Slowest relaxation of exchange of quanta between equally spaced levels

N particles react by
A + C ⇌ 2B, k = 3 forward, 27 back
A + D ⇌ B + C, k = 1 forward, 3 back
A + E ⇌ B + D, k = 2 forward, 4 back
A + E ⇌ 2C, k = 9 forward, 6 back
B + D ⇌ 2C, k = 3 forward, 1 back
B + E ⇌ C + D, k = 18 forward, 4 back
C + E ⇌ 2D, k = 6 forward, 4 back
at rates k·nn′/N, or k·n(n − 1)/N for like reactants. Bound the master equation's least nonzero decay rate Δ, over all compositions, as N → ∞.

All bounds are rounded outwards (lower ones down, upper ones up). The percentage width comes from the printed bounds.

Write dp/dt = −Hp/N. Detailed balance holds at A:B:C:D:E = 3:1:3:3:2, so H is similar to a sum of positive terms hᵢⱼ, one for each pair of particles. It conserves n(B) + 2n(C) + 3n(D) + 4n(E). Two particles: H = [[3,−54], [−3,54]] on AC,BB; H = [[1,−3], [−1,3]] on AD,BC; H = [[11,−4,−12], [−2,7,−2], [−9,−3,14]] on AE,BD,CC; H = [[18,−4], [−18,4]] on BE,CD; H = [[6,−8], [−6,8]] on CE,DD; and H = 0 on any other pair. So a pair term has norm 57.

Upper bounds. The fractions obey a′ = −3ac − ad − 11ae + 27b² + 3bc + 4bd + 6c², b′ = 6ac + ad + 2ae − 54b² − 3bc − 7bd − 18be + c² + 4cd, c′ = −3ac + ad + 18ae + 27b² − 3bc + 6bd + 18be − 14c² − 4cd − 6ce + 4d², d′ = −ad + 2ae + 3bc − 7bd + 18be + c² − 4cd + 12ce − 8d², e′ = −11ae + 4bd − 18be + 6c² + 4cd − 6ce + 4d². Near an equilibrium, linear observables are eigenfunctions up to an error of order 1/√N, so each nonzero eigenvalue x of the linearized dynamics is at least Δ. Among the species present, its matrix is minus the Jacobian. For absent species it is instead minus the rate matrix of one such particle in that background, which counts as lost when a reaction leaves two of them. A search for equilibria with low x gave these examples. By composition A:B:C:D:E,
1:0:0:0:0 has [[0,0,0,0,0], [0,0,0,0,0], [0,0,3,0,0], [0,0,0,1,0], [0,0,0,0,11]], x²(x − 1)(x − 3)(x − 11) = 0, so Δ ≤ 1.
0:0:0:0:1 has [[11,0,0,0,0], [0,18,0,0,0], [0,0,6,0,0], [0,0,0,0,0], [0,0,0,0,0]], x²(x − 6)(x − 11)(x − 18) = 0, so Δ ≤ 6.
1944:108:54:9:1 has [[182,−6030,4860,1512,21384], [−335,11907,−11484,−1404,−1944], [135,−5742,7710,−2448,−36612], [7,−117,−408,3060,−6480], [11,−18,−678,−720,23652]]/2116, so Δ ≤ 1.688.
3:1:3:3:2 has [[34,−75,−30,−1,33], [−25,174,−33,−8,12], [−30,−99,120,−21,−54], [−1,−24,−21,70,−60], [22,24,−36,−40,69]]/12, x²(12x³ − 467x² + 5772x − 22914) = 0, so Δ ≤ 9.175.
3:2:12:24:32 has [[412,−240,−141,−5,33], [−160,996,−132,−37,30], [−564,−792,639,−159,−18], [−40,−444,−318,449,−186], [352,480,−48,−248,141]]/73, so Δ ≤ 7.822.

Lower bounds. H² sums products of pair terms that coincide (≥ 0), share one particle (T) or are disjoint (R ≥ 0). If T + tR ≥ κH for n particles and some fixed t, averaging over the n-subsets of N particles gives T + tR(n − 3)/(N − 3) ≥ κH(N − 2)/(n − 2). For large N the left side is at most H², so Δ ≥ κ/(n − 2). For n = 3, κ is the least generalized eigenvalue away from the zero mode. On the worst classes of connected states on which H acts:
AAC,ABB: H = [[6,−54], [−6,54]], T = [[18,−162], [−18,162]], κ = 3
AAD,ABC,BBB: H = [[2,−3,0], [−2,6,−162], [0,−3,162]], T = [[2,−12,486], [−8,345,−17982], [6,−333,17496]], κ² − 109κ + 99 = 0, κ = 0.9160
AAE,ABD,ACC,BBC: H = [[22,−4,−12,0], [−4,8,−2,−6], [−18,−3,20,−54], [0,−1,−6,60]], T = [[242,−48,−204,672], [−48,25,46,−276], [−306,69,294,−1224], [112,−46,−136,828]], 263κ³ − 6955κ² + 35056κ − 30978 = 0, κ = 1.123
ABE,ACD,BBD,BCC: H = [[29,−4,−8,−12], [−18,8,−54,−6], [−2,−3,68,−2], [−9,−1,−6,20]], T = [[404,−24,−416,−256], [−108,41,−846,180], [−104,−47,1610,−116], [−192,30,−348,192]], 865κ³ − 34868κ² + 334012κ − 72336 = 0, κ = 0.2217
ACE,ADD,BBE,BCD,CCC: H = [[20,−8,−54,−4,−36], [−6,10,0,−3,0], [−3,0,90,−4,0], [−2,−2,−36,14,−6], [−9,0,0,−3,42]], T = [[450,−120,−2718,248,−1332], [−90,34,432,−36,234], [−151,32,4536,−316,132], [124,−24,−2844,209,−210], [−333,78,594,−105,1176]], 995κ⁴ − 83875κ³ + 1709760κ² − 3382871κ + 479629 = 0, κ = 0.1536
ADE,BCE,BDD,CCD: H = [[12,−3,−8,−12], [−1,27,−8,−8], [−2,−6,22,−2], [−9,−18,−6,22]], T = [[30,159,−104,−76], [53,432,−224,−188], [−26,−168,322,2], [−57,−423,6,262]], 331κ³ − 10641κ² + 84495κ − 56365 = 0, κ = 0.7332
AEE,BDE,CCE,CDD: H = [[22,−4,−12,0], [−4,25,−2,−8], [−18,−3,26,−8], [0,−18,−12,16]], T = [[242,−116,−276,128], [−116,332,60,−136], [−414,90,516,−200], [288,−306,−300,208]], 56κ³ − 1935κ² + 15424κ − 7185 = 0, κ = 0.4963
CEE,DDE: H = [[12,−8], [−12,8]], T = [[72,−48], [−72,48]], κ = 6
So Δ ≥ 0.153.
For n = 4, t = 1, κ is the least generalized eigenvalue away from the zero mode. On the worst classes of connected states on which H acts:
AAAD,AABC,ABBB: H = [[3,−3,0], [−3,9,−162], [0,−6,162]], T + R = [[6,−24,486], [−24,708,−18468], [18,−684,17982]], κ² − 113κ + 204 = 0, κ = 1.835
AAAE,AABD,AACC,ABBC,BBBB: H = [[33,−4,−12,0,0], [−6,9,−2,−6,0], [−27,−3,26,−54,0], [0,−2,−12,63,−324], [0,0,0,−3,324]], T + R = [[726,−96,−408,672,0], [−144,52,92,−300,1944], [−918,138,660,−1710,17496], [336,−100,−380,2328,−106920], [0,6,36,−990,87480]], κ = 2.880
AABE,AACD,ABBD,ABCC,BBBC: H = [[40,−4,−8,−12,0], [−18,12,−54,−6,0], [−4,−6,69,−2,−9], [−18,−2,−6,26,−162], [0,0,−1,−6,171]], T + R = [[1050,−48,−512,−460,2016], [−216,114,−1116,120,1458], [−256,−124,1930,−34,−1800], [−690,40,−102,1212,−22626], [112,18,−200,−838,20952]], κ = 2.232
So Δ ≥ 0.917.

Lower bounds on Δ as n grows. Knabe's version uses only the n-particle gap ε and the pair term's norm, and the other columns are κ/(n − 2):
n | largest matrix | gap ε of H ≥ | Knabe (ε − 57)/(n − 2) | t = 0 | t = 1 | t = 100 | seconds
3 | 5 | 4.943 | none | 0.153 | 0.153 | 0.153 | 0.08
4 | 8 | 5.888 | none | 0.917 | 0.917 | 0.917 | 0.1
5 | 12 | 6.835 | none | 0.919 | 0.919 | 0.919 | 0.1
7 | 24 | 8.732 | none | 0.922 | 0.922 | 0.922 | 0.2
10 | 55 | 11.58 | none | 0.925 | 0.925 | 0.925 | 0.5
15 | 150 | 16.36 | none | 0.931 | 0.931 | 0.931 | 2

So 0.931 ≤ Δ ≤ 1, a width of 6.9% of the upper bound. A worst state (uncertified) at n = 15, t = 100 has mean composition 92:1:1:6:≈0%, against 100:0:0:0:0% for the best equilibrium above.